Closed walks for free fermions on an infinite decorated chain of five sites per cell

Each site has one fermion mode, and the number of particles is free. H is the sum of h over all shifts of the site numbers by multiples of 5. Enclose the ground-state energy per cell, e₀, for
  (a) h = (−2c₁†c₃ − c₁†c₄ − c₁†c₅ − 2c₁†c₇ − 3c₂†c₃ − 3c₅†c₁₀ + h.c.)
  (b) h = (−2c₁†c₃ − c₁†c₄ − 2c₁†c₅ − 2c₁†c₇ − 3c₂†c₃ − c₅†c₁₀ + h.c.)
  (c) h = (c₁†c₃ + c₁†c₄ − c₁†c₅ + c₁†c₇ − c₂†c₃ + c₅†c₁₀ + h.c.) + c₂†c₂ + 2c₄†c₄ + c₅†c₅

Bounds, including intermediate ones, are rounded outwards (lower ones down, upper ones up). Percentages come from the rounded numbers as printed.

(a) Let T be the one-particle matrix, with traces per cell. Filling its negative levels gives e₀ = (tr T − S)/2, with S = tr |T|. S is bounded through the traces of powers of T, which are sums over closed walks. Here tr T = 0. Applied to each site's unit vector, T, T² and T³ give the nonzero amplitudes (with × marking repeats)
  site 1: {−2 ×2, −1 ×2}, {3 ×2, 6 ×2, 10}, {−38 ×2, −28, −15 ×2, −10, −9 ×2}
  site 2 (and 3, in another order): {−3, −2}, {2 ×2, 4, 6, 13}, {−51, −38, −12 ×3, −6 ×2}
  site 4: {−1}, {1 ×2, 2 ×2}, {−10, −6 ×2, −3 ×2}
  site 5: {−3 ×2, −1}, {1, 2 ×2, 3 ×2, 9 ×2, 19}, {−87 ×2, −28, −27 ×2, −12 ×2, −9 ×2, −6 ×2, −3 ×2}
Their squared norms add up to tr T² = 10 + 2·13 + 1 + 19 = 56, tr T⁴ = 190 + 2·229 + 10 + 550 = 1208 and tr T⁶ = 4384 + 2·4549 + 190 + 17920 = 31592. By Hölder's inequality, √((tr T²)³/tr T⁴) ≤ S ≤ √(n tr T²) for n sites. That is √(56³/1208) ≤ S ≤ √(5·56), or 12.0572 ≤ S ≤ 16.7333.

By the rows' sums of absolute values, every level has a size x between 0 and 7. Sum over the levels a polynomial that is nonnegative there, and whose only odd power is x:
  (x − 3)²(7 − x)(x + 13) = −x⁴ + 118x² − 600x + 819, so S ≤ (−1208 + 118·56 + 819·5)/600 = 15.825
  (x² − 7x + 10)²(x² + 14x + 59) = x⁶ − 68x⁴ + 2211x² − 6860x + 5900, so S ≤ (31592 − 68·1208 + 2211·56 + 5900·5)/6860 ≤ 14.9802
Finally, e₀ = −S/2.

Hence −7.4901 ≤ e₀ ≤ −6.0286, a gap of 24% of the upper bound's depth below the spectrum's mean (at 0). A grid of wavevectors gives −7.019 (uncertified).

(b) Here tr T = 0. Applied to each site's unit vector, T, T² and T³ give the nonzero amplitudes
  site 1: {−2 ×3, −1}, {2 ×2, 6 ×2, 13}, {−44 ×2, −30, −16 ×2, −13, −2 ×2}
  site 2 (and 3): {−3, −2}, {2, 4 ×2, 6, 13}, {−51, −44, −16, −12 ×2, −6, −4}
  site 4: {−1}, {1, 2 ×3}, {−13, −6 ×2, −2 ×2}
  site 5: {−2, −1 ×2}, {1 ×2, 2 ×3, 4 ×2, 6}, {−30, −16 ×2, −11 ×2, −4 ×2, −2 ×4, −1 ×2}
So tr T² = 13 + 2·13 + 1 + 6 = 46, tr T⁴ = 249 + 2·241 + 13 + 82 = 826 and tr T⁶ = 5461 + 2·5133 + 249 + 1704 = 17680. By Hölder's inequality, √(46³/826) ≤ S ≤ √(5·46), or 10.8554 ≤ S ≤ 15.1658.

Now x ≤ 7:
  (2x − 5)²(7 − x)(x + 12) = −4x⁴ + 411x² − 1805x + 2100, so S ≤ (−4·826 + 411·46 + 2100·5)/1805 ≤ 14.4610
  (x² − 7x + 10)²(x² + 14x + 59) = x⁶ − 68x⁴ + 2211x² − 6860x + 5900, so S ≤ (17680 − 68·826 + 2211·46 + 5900·5)/6860 ≤ 13.5158
Finally, e₀ = −S/2.

Hence −6.7579 ≤ e₀ ≤ −5.4277, a gap of 25% of the upper bound's depth below the spectrum's mean (at 0). A grid of wavevectors gives −6.345.

(c) Here tr T = 4. Applied to each site's unit vector, T, T² and T³ give the nonzero amplitudes
  site 1: {−1, 1 ×3}, {−1 ×5, 1, 2, 4}, {−7, −2 ×2, −1 ×4, 4, 5, 6, 8}
  site 2: {−1, 1 ×2}, {−1 ×3, 1 ×3, 3}, {−4, −2, −1 ×5, 1, 3, 5, 6}
  site 3: {−1, 1}, {−1 ×3, 1 ×2, 2}, {−4, −1 ×6, 1 ×2, 2, 5}
  site 4: {1, 2}, {−1, 1 ×2, 2, 5}, {−3, −1 ×4, 2, 3, 8, 12}
  site 5: {−1, 1 ×3}, {−1 ×6, 1 ×2, 2 ×2, 4}, {−7, −3, −2 ×3, −1 ×7, 1 ×2, 3 ×2, 8 ×2, 9}
So tr T² = 4 + 3 + 2 + 5 + 4 = 18, tr T⁴ = 26 + 15 + 9 + 32 + 32 = 114 and tr T⁶ = 202 + 96 + 53 + 234 + 306 = 891. By Hölder's inequality, √(18³/114) ≤ S ≤ √(5·18), or 7.1524 ≤ S ≤ 9.4869.

Now x ≤ 4:
  (2x − 3)²(4 − x)(x + 7) = −4x⁴ + 139x² − 363x + 252, so S ≤ (−4·114 + 139·18 + 252·5)/363 = 1102/121 ≤ 9.1075
  (x² − 4x + 3)²(x² + 8x + 19) = x⁶ − 23x⁴ + 235x² − 384x + 171, so S ≤ (891 − 23·114 + 235·18 + 171·5)/384 = 559/64 ≤ 8.7344
  x(2x − 5)²(4 − x)(36x² + 324x + 845) = −144x⁶ + 4504x⁴ − 56325x² + 84500x, so S ≥ (144·891 − 4504·114 + 56325·18)/84500 ≥ 7.4402
Finally, e₀ = (4 − S)/2.

Hence −2.3672 ≤ e₀ ≤ −1.7201, a gap of 17% of the upper bound's depth below the spectrum's mean (at 2). A grid of wavevectors gives −2.109.